Quantum Max Cut on a triangulated polyhedron with 10 vertices

On 10 qubits, hᵢⱼ = (1 − SWAPᵢⱼ)/2 projects on a singlet. Bound the top eigenvalue λ of Σ hᵢⱼ over the 24 edges 1–2, 1–4, 1–9, 2–3, 2–4, 2–7, 2–9, 2–10, 3–4, 3–6, 3–7, 4–5, 4–6, 4–9, 5–6, 5–8, 5–9, 6–7, 6–8, 7–8, 7–10, 8–9, 8–10, 9–10.

Bounds are rounded outwards (lower ones down, upper ones up). Percentages come from the printed bounds, and the share of λ that the matching achieves is rounded down.

Any state's score bounds λ from below. A maximum cut, {1,3,5,7,9,10} | {2,4,6,8}, misses 1–9, 2–4, 3–7, 4–6, 5–9, 6–8, 7–10, 9–10, and scores 16/2 as a product state. Singlets on the matching 1–2, 3–6, 4–9, 5–8, 7–10 leave 1/4 on the other edges, and score 5 + 19/4 = 9.75.

From above, a star of d edges has Σh ≤ (d+1)/2, so the positive parts of 2⟨h⟩ − 1 form a fractional matching. Its dual, yᵢ + yⱼ ≥ 1 with y = 1/2 on every vertex, gives λ ≤ (24 + 5)/2 = 14.5.

Squares of Hermitian operators are nonnegative, and expand by h² = h and {hᵢⱼ, hᵢₖ} = (hᵢⱼ + hᵢₖ − hⱼₖ)/2. Images are under the 6 symmetries generated by (3 10)(4 9)(6 8) and (2 4)(5 10)(6 7).
  (5 − 3(h₁,₂ + h₁,₄ + h₁,₉))² = 25 − 12(h₁,₂ + h₁,₄ + h₁,₉) − 4.5(h₂,₄ + h₂,₉ + h₄,₉), weight 16
  (3 − (h₁,₂ + h₂,₃ + h₂,₄ + h₂,₇ + h₂,₉ + h₂,₁₀))² ≤ 9 − 2.5(h₁,₂ + h₂,₃ + h₂,₄ + h₂,₇ + h₂,₉ + h₂,₁₀) − 0.5(h₁,₄ + h₁,₉ + h₃,₄ + h₃,₇ + h₄,₉ + h₇,₁₀ + h₉,₁₀) (non-edges dropped), weight 36, 3 images
  (2 − (h₂,₃ + h₃,₄ + h₃,₆ + h₃,₇))² = 4 − 1.5(h₂,₃ + h₃,₄ + h₃,₆ + h₃,₇) − 0.5(h₂,₄ + h₂,₆ + h₂,₇ + h₄,₆ + h₄,₇ + h₆,₇), weight 96, 3 images
  (3 − 2(h₂,₃ + h₂,₇ + h₃,₇))² = 9 − 6(h₂,₃ + h₂,₇ + h₃,₇), weight 11, 6 images
  (3 − 2(h₃,₆ + h₃,₇ + h₆,₇))² = 9 − 6(h₃,₆ + h₃,₇ + h₆,₇), weight 15, 3 images
  (3 − 2(h₆,₇ + h₆,₈ + h₇,₈))² = 9 − 6(h₆,₇ + h₆,₈ + h₇,₈), weight 30
The weighted sum is ≥ 0, with constant 16×25 + 3×36×9 + 3×96×4 + 6×11×9 + 3×15×9 + 30×9 = 3793. Dropping non-edges, each coefficient of −h should reach 318:
  1–2, 1–4, 1–9: 16×12 + 36×2.5 + 2×36×0.5 = 318
  2–3, 2–10, 3–4, 4–5, 5–9, 9–10: 36×2.5 + 36×0.5 + 96×1.5 + 11×6 = 318
  2–4, 2–9, 4–9: 16×4.5 + 2×36×2.5 + 36×0.5 + 96×0.5 = 318
  2–7, 4–6, 8–9: 36×2.5 + 2×96×0.5 + 2×11×6 = 318
  3–6, 3–7, 5–6, 5–8, 7–10, 8–10: 36×0.5 + 96×1.5 + 11×6 + 15×6 = 318
  6–7, 6–8, 7–8: 96×0.5 + 15×6 + 30×6 = 318
So λ ≤ 3793/318 < 11.9277.

Diagonalization certifies 10.75519 ≤ λ ≤ 10.75520. Measured from the lower end, the stars are 35% off and these squares 11%. At level k of a hierarchy, a semidefinite program finds the best sum of squares of degree-k polynomials in Paulis or swaps:
  Pauli level 1 (12 moments): λ ≤ 13.4809, 25% off
  swap level 1 (132 moments): λ ≤ 11.0880, 3.1% off
  Pauli level 2 (132 moments, 0.1 s): λ ≤ 10.9767, 2.1% off
  swap level 1 plus products of two edges (720 moments, 3 s): λ ≤ 10.75520, <0.001% off

Uncertified ⟨h⟩ at swap level 1 (in brackets, one of several top eigenstates, symmetrized), for one edge of each symmetry class: 0.58 (0.59) on 1–2, 0.54 (0.57) on 2–3, 0.23 (0.17) on 2–4, 0.38 (0.31) on 2–7, 0.50 (0.48) on 3–6, 0.43 (0.43) on 6–7. The relaxation puts 12.057 on the 36 pairs within {2…10}, where a total spin ≥ 1/2 allows (9 − 1)(9 + 3)/8 = 12. That constraint alone gives 11.0791, closing 3% of the gap.

Total spin 5 scores 0. For each lower total spin S, the top eigenvalue, and its bound from swap level 1 with ⟨hS²⟩ = S(S+1)⟨h⟩ imposed:
  S = 4, irrep [9,1], dimension 10 − 1 = 9: x/2 ≈ 3.828, where x³ − 17x² + 91x − 149 = 0; bound 3.881
  S = 3, irrep [8,2], dimension 45 − 10 = 35: 6.908; bound 7.087
  S = 2, irrep [7,3], dimension 120 − 45 = 75: 9.262; bound 9.418
  S = 1, irrep [6,4], dimension 210 − 120 = 90: 10.280; bound 10.706
  S = 0, irrep [5,5], dimension 252 − 210 = 42: 10.755; bound 11.074
Only S = 0 has a bound reaching λ.

By the printed squares alone, the matching achieves 9.75/11.9277 ≥ 81.7% of λ.